The first electron miniband of an InGaAs-based superlattice with four layers in 11.5 nm

At zero in-plane momentum, an electron's envelope u(z) has H = −(d/dz) p (d/dz) + V, with p = (38.1/m) meV nm² for a relative mass m. These model layers repeat without end:

layer | material | d (nm) | V (meV) | m
1 | In0.52Al0.48As | 3 | 520 | 0.075
2 | In0.53Ga0.47As | 3.5 | 0 | 0.043
3 | In0.52Al0.48As | 1.5 | 520 | 0.075
4 | InP | 3.5 | 240 | 0.08

Enclose miniband 1 for all Bloch vectors, in meV.

All bounds are rounded outwards (lower ones down, upper ones up). Widths, gaps and percentages come from the printed bounds.

A free (Neumann) cut lets u jump, so it can only lower the levels. A hard (Dirichlet) one forces u = 0, and can only raise them. Neither leaves any dependence on the Bloch vector. Cutting all four interfaces leaves boxes with levels V + p(jπ/d)², from j = 0 if free and j = 1 if hard. Here p ≈ 508, 886, 508, 476 and pπ²/d² ≈ 557, 714, 2228, 384. Rounded outwards, the free levels start 0, 240 and the hard ones 624, 714.

Cutting through the middles of layers 1 and 3 leaves two wells.

between layers | lowest free levels ≥ | lowest hard levels ≤
1 and 3 | 144.6, 598.5 | 238.3, 1004.5
3 and 1 | 323.3 | 414.3

Sorted, these put miniband 1 in [144.6, 238.3] and miniband 2 above 323.3, which proves a gap between them.

Each level is certified by a count. A layer's solution with end values u and w gives ⟨H − E⟩ = a(u² + w²) − 2buw, where q = √(|E − V|/p), a = pq cot qd and b = pq/sin qd (hyperbolic if E < V). Adding these forms gives an exact Schur complement, a cyclic matrix in which neighbouring interfaces couple by −b (the last by +b if u is antiperiodic). So the levels below E number Σ ⌊qd/π⌋, over layers with E > V, plus that matrix's negative pivots (Wittrick–Williams).

By Floquet theory the bottom of miniband 1 is the first periodic level. At E = 178.2, with p and q unrounded in the later columns:

layer | E − V | q | qd | a | b
1 | −341.8 | 0.8203 | 2.461 | 422.81 | 71.67
2 | 178.2 | 0.4485 | 1.570 | 0.47 | 397.36
3 | −341.8 | 0.8203 | 1.230 | 494.48 | 266.22
4 | −61.8 | 0.3602 | 1.261 | 201.53 | 105.74

From the interface before layer 1, the diagonal is 624.34, 423.28, 494.95, 696.01 and the corner entry −105.74. These rounded entries have pivots 624, 415, 115, 3.7, of the same signs as the exact ones, so the count is 0 + 0 = 0 and the bottom is above 178.2.

The top of miniband 1 is the first antiperiodic level. At E = 181:

layer | E − V | q | qd | a | b
1 | −339 | 0.8169 | 2.451 | 421.202 | 72.107
2 | 181 | 0.4520 | 1.582 | −4.447 | 400.492
3 | −339 | 0.8169 | 1.225 | 493.310 | 266.726
4 | −59 | 0.3520 | 1.232 | 198.815 | 106.905

From the interface before layer 1, the diagonal is 620.017, 416.755, 488.863, 692.125 and the corner entry 106.905. These rounded entries have pivots 620, 408, 96.1, −0.88, of the same signs as the exact ones, so the count is 0 + 1 = 1 and the top is below 181.

Bisecting on the same count gives the levels for each choice of cut:

cut at | bottom ≥ | top ≤ | excess over the last row's width | time
every interface | 0 | 624 | 2.3×10⁴% | –
every barrier | 144.6 | 238.3 | 3358% | 0.2 s
middle of layer 1 only | 170.6 | 190.1 | 620% | 64 ms on average
middle of layer 2 only | 176 | 360 | 6690% | –
middle of layer 3 only | 152.1 | 222.1 | 2483% | –
middle of layer 4 only | 177.18 | 182.19 | 85% | –
no cut | 178.28 | 180.99 | – | 39 ms

The free cut in layer 3 loses about 26 at the bottom. Adding γu² just after it and subtracting γu² just before it changes nothing in the uncut crystal, but makes the bound 168.65 at γ = −160, 178.27 at γ = −320 and −340.26 at γ = −640 meV nm. These γ are chosen from the uncut crystal's edge state, as about half, once and twice its p(du/dz)/u ≈ −318 there.

With no cut, the bottom is also at most 178.29 and the top at least 180.98, so the width lies in [2.69, 2.71]. Miniband 2 starts in [362.32, 362.33], so the gap above lies in [181.33, 181.35].